The 6dπ level of NeH¹⁰⁺ at R = 2 bohr

An electron in ℝ³ has H = −½Δ − 10/r_A − 1/r_B in atomic units, with A and B fixed 2 apart. In ξ = (r_A+r_B)/2 and η = (r_B−r_A)/2, 6dπ has axial angular momentum m = 1, 3 nodes in ξ and one node in η. We enclose the 6dπ eigenvalue E.

Bounds are rounded outwards (lower ones down, upper ones up). Gaps and percentages come from the printed numbers, unless stated otherwise.

At R = 0 the level is the 6d state of charge 11, at −121/72. 5pπ and 6dπ never cross, so at large R they end at −2 (n = 5 on A) and −25/18 (n = 6 on A), 6dπ with parabolic numbers n₁ = 3, n₂ = 1.

With E = −(1/2)p², 2r_Ar_B(H−E) splits into
X = −∂(ξ²−1)∂ + 1/(ξ²−1) + p²(ξ²−1) − 22ξ on ξ > 1 and Y = −∂(1−η²)∂ + 1/(1−η²) + p²(1−η²) − 18η on |η| < 1.
Let α be X's fourth eigenvalue, and β Y's second. Both grow with p, and they cancel at the p of 6dπ. So any p and λ with α ≥ λ ≥ −β prove E ≥ −(1/2)p², and the reverse inequalities prove the reverse.

For a lower bound take p = 1.8 and λ = −6, and put ν = 22/2p = 55/9 and x = 3.6(ξ−1). Expand in Laguerre functions, f = √x e^(−x/2) Σ cₖLₖ⁽¹⁾(x), whose squared norms go as the binomials C(k+1,1). X is the diagonal 7.2(k+1) − ν(ν−1) − 22, plus D†D with D = x d/dx + x/2 − 46/9, minus 1.8/(x+7.2). D†D is a sum of squares that link neighbouring k. The last term is −1/4 plus more squares, since f²x/(x+7.2) is the minimum of (f−d)² + xd²/7.2 over a second series d with coefficients dₖ. Dropping the squares that reach k ≥ 6 can only lower X + 6. It leaves a diagonal tail ≥ 2.91 and this form, exact in the proof and rounded here:
−40.28c₀² − 66.17c₁² − 77.65c₂² − 74.74c₃² − 57.42c₄² − 25.71c₅² + (4.611c₀ + 2c₁)² + 2(3.611c₁ + 3c₂)² + 3(2.611c₂ + 4c₃)² + 4(1.611c₃ + 5c₄)² + 5(0.6111c₄ + 6c₅)² + 0.25(c₀ − d₀)² + 0.5(c₁ − d₁)² + 0.75(c₂ − d₂)² + (c₃ − d₃)² + 1.25(c₄ − d₄)² + 1.5(c₅ − d₅)² + 0.06944(d₀ − d₁)² + 0.2083(d₁ − d₂)² + 0.4167(d₂ − d₃)² + 0.6944(d₃ − d₄)² + 1.042(d₄ − d₅)².
Gaussian elimination, here and below on the exact form, gives the pivots 0.319 (d₀), −19.0 (c₀), 0.763 (d₁), −31.5 (c₁), 1.32 (d₂), −24.1 (c₂), 1.98 (d₃), 24.5 (c₃), 2.73 (d₄), 3.17 (c₄), 2.13 (d₅), 49.8 (c₅). Each negative one counts an eigenvalue under λ, and with 3 negative pivots, α ≥ −6.

On series Σ (2l+1)uₗPₗ⁽¹⁾(η) of associated Legendre functions, Y − 6 has the form Σ C(l+1,2)[(2l+1)(l²+l−24)uₗ² + 18(l+2)(uₗ−uₗ₊₁)² + 3.24(l+2)(l+3)(uₗ−uₗ₊₂)²/(2l+3)]. Dropping the squares that reach l ≥ 8 leaves a tail ≥ 48 and this symmetric 7×7 band matrix:
l | diagonal | to l+1 | to l+2 | pivot
1 | −4.224 | −54 | −7.776 | −4.22
2 | 27.77 | −216 | −27.77 | 718
3 | 324.6 | −540 | −64.8 | 320
4 | 1411 | −1080 | −123.7 | 484
5 | 4234 | −1890 | −209.4 | 1292
6 | 9952 | −3024 | – | 6194
7 | 16673 | – | – | 14796
With one negative pivot, β ≥ 6 and E ≥ −(1/2)(1.8)² ≥ −1.620.

For an upper bound keep every square, but set the coefficients with k ≥ 6 or l ≥ 8 to zero, which can only raise α and β. At p = 1.79, λ = −6.3 and ν = 1100/179, X + 6.3 gives
−40.41c₀² − 66.50c₁² − 78.27c₂² − 75.72c₃² − 58.84c₄² − 27.65c₅² + (4.645c₀ + 2c₁)² + 2(3.645c₁ + 3c₂)² + 3(2.645c₂ + 4c₃)² + 4(1.645c₃ + 5c₄)² + 5(0.6453c₄ + 6c₅)² + 6(−0.3547c₅)² + 0.25(c₀ − d₀)² + 0.5(c₁ − d₁)² + 0.75(c₂ − d₂)² + (c₃ − d₃)² + 1.25(c₄ − d₄)² + 1.5(c₅ − d₅)² + 0.06983(d₀ − d₁)² + 0.2095(d₁ − d₂)² + 0.4190(d₂ − d₃)² + 0.6983(d₃ − d₄)² + 1.047(d₄ − d₅)² + 1.466d₅²,
with pivots 0.320 (d₀), −18.8 (c₀), 0.764 (d₁), −31.2 (c₁), 1.32 (d₂), −23.7 (c₂), 1.99 (d₃), 25.6 (c₃), 2.74 (d₄), 2.10 (c₄), 3.59 (d₅), −24.0 (c₅), so α < −6.3. Y − 6.3 gives Σ C(l+1,2)[(2l+1)(l²+l−24.3)uₗ² + 18(l+2)(uₗ−uₗ₊₁)² + 3.2041(l+2)(l+3)(uₗ−uₗ₊₂)²/(2l+3)]:
l | diagonal | to l+1 | to l+2 | pivot
1 | −5.210 | −54 | −7.690 | −5.21
2 | 22.96 | −216 | −27.46 | 583
3 | 311.2 | −540 | −64.08 | 291
4 | 1383 | −1080 | −122.3 | 354
5 | 4182 | −1890 | −207.0 | 98.4
6 | 10191 | −3024 | – | −43803
7 | 21556 | – | – | 22535
With 2 negative pivots, β < 6.3 and E < −1.602.

Keeping N Laguerre and L Legendre terms, and tuning p, gives these bounds on E. The spreads are the distances between the two bounds on α, and on β, at the true p.
N | L | α spread | β spread | lower | upper | gap/(−E) | time
0 | 0 | – | – | −4.03 | none | – | 6 ms
5 | 3 | 5 | 7 | −1.89 | −1.45 | 27% | 8 ms
6 | 5 | 0.0005 | 1 | −1.656 | −1.601 | 3.4% | 8 ms
6 | 7 | 0.0005 | 0.007 | −1.60746 | −1.60709 | 0.023% | 7 ms
6 | 9 | 0.0005 | 9×10⁻⁶ | −1.607140 | −1.607114 | 0.0016% | 9 ms
8 | 9 | 1×10⁻⁶ | 9×10⁻⁶ | −1.60713700 | −1.60713649 | 3.2×10⁻⁵% | 9 ms
10 | 11 | 2×10⁻⁸ | 4×10⁻⁹ | −1.60713655347 | −1.60713655257 | 5.6×10⁻⁸% | 10 ms
The first row, with no squares, solves 16p + 11/p − 121/p² = 34.25. With long cuts but one whole group of squares omitted, the bound is −2.59 without 18(1−η) (61% too low), −2.40 without D†D (49% too low), −1.73 without p²(1−η²) (7.6% too low) and −1.6113 without the differences of the dₖ (0.26% too low).

Uncertified, the eigenfunctions of X and Y for 6dπ have ⟨ξ⟩ = 2.749, ⟨ξ²⟩ = 10.96, ⟨η⟩ = 0.349 and ⟨η²⟩ = 0.285. So ⟨1/r_A⟩ = (2.749 + 0.349)/(10.96 − 0.285) = 0.290, ⟨1/r_B⟩ = (2.749 − 0.349)/(10.96 − 0.285) = 0.225. Their unrounded values give ⟨−½Δ⟩ = 1.52 and, by the virial theorem, dE/dR = 0.044.

Changing B's charge at R = 2, cuts that reach a gap of 0.01% before rounding give:
Z_B | p | N | L | E
0 | 1.7 | 6 | 8 | [−1.3890, −1.3888]
0.25 | 1.7 | 6 | 8 | [−1.4423, −1.4422]
0.5 | 1.7 | 6 | 8 | [−1.4965, −1.4963]
0.75 | 1.8 | 6 | 8 | [−1.5514, −1.5513]
1 | 1.8 | 6 | 8 | [−1.6072, −1.6071]
1.25 | 1.8 | 6 | 8 | [−1.6638, −1.6637]
1.5 | 1.9 | 6 | 8 | [−1.7212, −1.7211]